Weighted clusters for the transverse-field Ising ferromagnet on the simple cubic lattice, h = 4

Spins 1/2 with Pauli matrices X, Y, Z sit on the infinite simple cubic lattice. Its 3D cell has one site (A), and A(1,0,0) is A shifted by (1,0,0) cells. Each cell's three bonds are equivalent, with J = −1: A–A(1,0,0), A–A(0,1,0), A–A(0,0,1).
H = Σ J ZᵢZⱼ − h Σ Xᵢ counts each bond once, with h = 4. Bound the ground-state energy per site, e.

Bounds are rounded outwards (lower ones down, upper ones up). Unless stated otherwise, gaps and percentages come from the printed numbers.

Let z be the mean of ⟨ZZ⟩ over the bonds and x that of ⟨X⟩ over the sites. Then e = −3z − 4x. A site's X term anticommutes with its half of its bonds, of norm 3. Their squares add, so e ≥ −√(4² + 3²) ≥ −5.0000.

Any state bounds e from above. These repeat a unit along the given cell vectors, perhaps with commuting or disjoint gates on top, so that interval arithmetic can evaluate them on the infinite lattice.
optimized unit | repeated by | e ≤
one unentangled spin | (1,0,0) (0,1,0) (0,0,1) | −4.3333
one spin with 3 commuting gates exp(−iθSᶻSᶻ), one a bond, in local axes | (1,0,0) (0,1,0) (0,0,1) | −4.3634
one 16-site cluster | (2,−2,0) (1,1,2) (1,1,−2) | −4.3506
one 12-site cluster joined by three 4-site gates | (2,0,−2) (1,0,2) (0,2,0) | −4.3610

For Anderson's cluster bound, spread one cell's total couplings, −3 for z and −4 for x, over the matching terms in a cluster, to make an operator W. Averaged over its symmetry copies, ⟨W⟩ = e in the ground state, so e ≥ λ for its lowest eigenvalue λ. The weights can be tuned, and other terms added with weights that cancel over equivalent places, since neither changes that average. These are six of 33 clusters tried with tuned weights, each the best trade-off of bound and simplicity in its size range, except III, picked as a weaker contrast:
I, A with four of its six neighbours: A, A(0,1,0), A(0,−1,0), A(0,0,1), A(0,0,−1)
II, A with its six neighbours: A, A(1,0,0), A(−1,0,0), A(0,1,0), A(0,−1,0), A(0,0,1), A(0,0,−1)
III, a hexagon with two of its 20 neighbours: A, A(1,0,0), A(1,1,0), A(1,1,1), A(0,1,1), A(0,0,1), A(0,1,0), A(1,0,1)
IV, A with its six neighbours and two further sites: A, A(−1,0,0), A(1,0,0), A(−2,0,0), A(2,0,0), A(0,1,0), A(0,−1,0), A(0,0,1), A(0,0,−1)
V, A with its six neighbours and four further sites: A, A(−1,0,0), A(1,0,0), A(0,1,0), A(0,−1,0), A(0,0,1), A(0,0,−1), A(0,1,1), A(0,1,−1), A(0,−1,1), A(0,−1,−1)
VI, a bond with its ten neighbours and two further sites: A, A(1,0,0), A(−1,0,0), A(2,0,0), A(−2,0,0), A(3,0,0), A(0,1,0), A(0,−1,0), A(0,0,1), A(0,0,−1), A(1,1,0), A(1,−1,0), A(1,0,1), A(1,0,−1)

The table has certified lower bounds on e, with the number of free weights in brackets. The gap is from a row's best bound to the best trial state's energy, relative to that energy's magnitude, 4.3634.
cluster | sites | bonds | equal weights | tuned weights | added pair terms | added three-site terms | gap | seconds
I | 5 | 4 | −4.7551 | −4.5423 (1) | none free | none free | 4.1% | 0.1
II | 7 | 6 | −4.7515 | −4.4607 (1) | none free | none free | 2.2% | 0.6
III | 8 | 12 | −4.4962 | none free | none free | none free | 3.0% | 0.3
IV | 9 | 8 | −4.7194 | −4.4415 (5) | −4.4304 (18) | −4.4302 (56) | 1.5% | 4
V | 11 | 14 | −4.5774 | −4.4242 (5) | −4.4047 (21) | −4.4018 (93) | 0.88% | 17
VI | 14 | 17 | −4.6181 | −4.4058 (7) | −4.3890 (36) | not run | 0.59% | 72
On VI, tuned weights close 83% of the gap from −4.6181 and added pair terms 6.6%. The 7 sites of II beat the 8 of III by 0.0355.

Number the sites of V from 1 to 11. Each row's terms share its weight evenly.
for | terms | equal weight | mean in a ground state of that W | tuned weight
z | 1–2, 1–3 | −3/7 | 0.397 | −0.7
z | 1–4, 1–5, 1–6, 1–7 | −6/7 | 0.580 | −1.8
z | 4–8, 4–9, 5–10, 5–11, 6–8, 6–10, 7–9, 7–11 | −12/7 | 0.472 | −0.5
x | 1 | −4/11 | 0.559 | −1.9
x | 2, 3 | −8/11 | 0.910 | −0.4
x | 4, 5, 6, 7 | −16/11 | 0.724 | −1.4
x | 8, 9, 10, 11 | −16/11 | 0.814 | −0.3
Equal weights let x be 0.559 on site 1 but 0.910 on the equivalent site 2. Tuning gives these two terms the weights −1.9 and −0.20, and both means become 0.767 in a mixture of the tuned W's lowest states. With these rounded weights, interval Cholesky factorization proves W ≥ −4.4252, so e ≥ −4.4252. The table's −4.4242 comes from a separate certificate, with the weights tuned to seven decimals.

That optimum still tells apart operators that the lattice makes equivalent. Added terms equalize the sets (a), (b) and (c) in turn, each the best of up to four tried, using six of the 16 further free weights.
set | added terms | mean just before its turn | weight
(a) | Z₁Z₈, Z₁Z₉, Z₁Z₁₀, Z₁Z₁₁ | 0.387 | −0.7
(a) | Z₂Z₄, Z₂Z₅, Z₂Z₆, Z₂Z₇, Z₃Z₄, Z₃Z₅, Z₃Z₆, Z₃Z₇ | 0.436 | 0.45
(a) | Z₅Z₆, Z₅Z₇, Z₄Z₆, Z₄Z₇ | 0.428 | 0.25
(b) | Y₁Y₃, Y₁Y₂ | −0.087 | 0.02
(b) | Y₁Y₄, Y₁Y₆, Y₁Y₅, Y₁Y₇ | −0.088 | −0.28
(b) | Y₄Y₈, Y₅Y₁₀, Y₆Y₈, Y₇Y₉, Y₄Y₉, Y₆Y₁₀, Y₅Y₁₁, Y₇Y₁₁ | −0.076 | 0.26
(c) | Z₂Z₃ | 0.477 | 0.03
(c) | Z₄Z₅, Z₆Z₇ | 0.483 | 0.08
(c) | Z₈Z₉, Z₈Z₁₀, Z₉Z₁₁, Z₁₀Z₁₁ | 0.451 | −0.11
The seven earlier weights are now −0.94, −2.42, 0.36, −3.01, −0.19, −0.45, −0.35. With this rounding, W ≥ −4.4070, so e ≥ −4.4070, a gain of 0.0182. With unrounded weights, the three steps bring 81%, 11% and 8% of the gain. The table's −4.4047 comes from a separate certificate, with all 21 free weights tuned to seven decimals.

The best lower bound is the table's entry for VI with added pair terms, whose certificate isn't printed. So −4.3890 ≤ e ≤ −4.3634, which is 0.0301 to 0.0557 below the unentangled state's −4.3333. Quantum Monte Carlo on 1000 sites at temperature 1/10 gives an uncertified −4.3672 ± 0.0011.
uncertified mean | optimum of cluster VI | best trial state | difference × coefficient in e
z | 0.4730 | 0.5248 | −0.1554
x | 0.7425 | 0.6973 | 0.1808
The last column adds up to 0.0254, which differs from cluster VI's gap of 0.0256 owing to rounding.

Retuning cluster V, without added terms, at other values of h gives these bounds, beside its uncertified means:
h | e ≥ | z | x
1 | −3.0836 | 0.97 | 0.17
2 | −3.3369 | 0.89 | 0.34
3 | −3.7718 | 0.72 | 0.54
5 | −5.2681 | 0.26 | 0.90
6 | −6.1953 | 0.17 | 0.95
8 | −8.1275 | 0.10 | 0.98
Used as a trial state at another h, the original ground state has energy e + (−x)(h − 4), which can't be below that row's bound. Since e ≤ −4.3634, h = 5 gives x ≤ (−5.2681 + 4.3634)/(−1) ≤ 0.905 and h = 3 gives x ≥ (−3.7718 + 4.3634)/1 ≥ 0.591.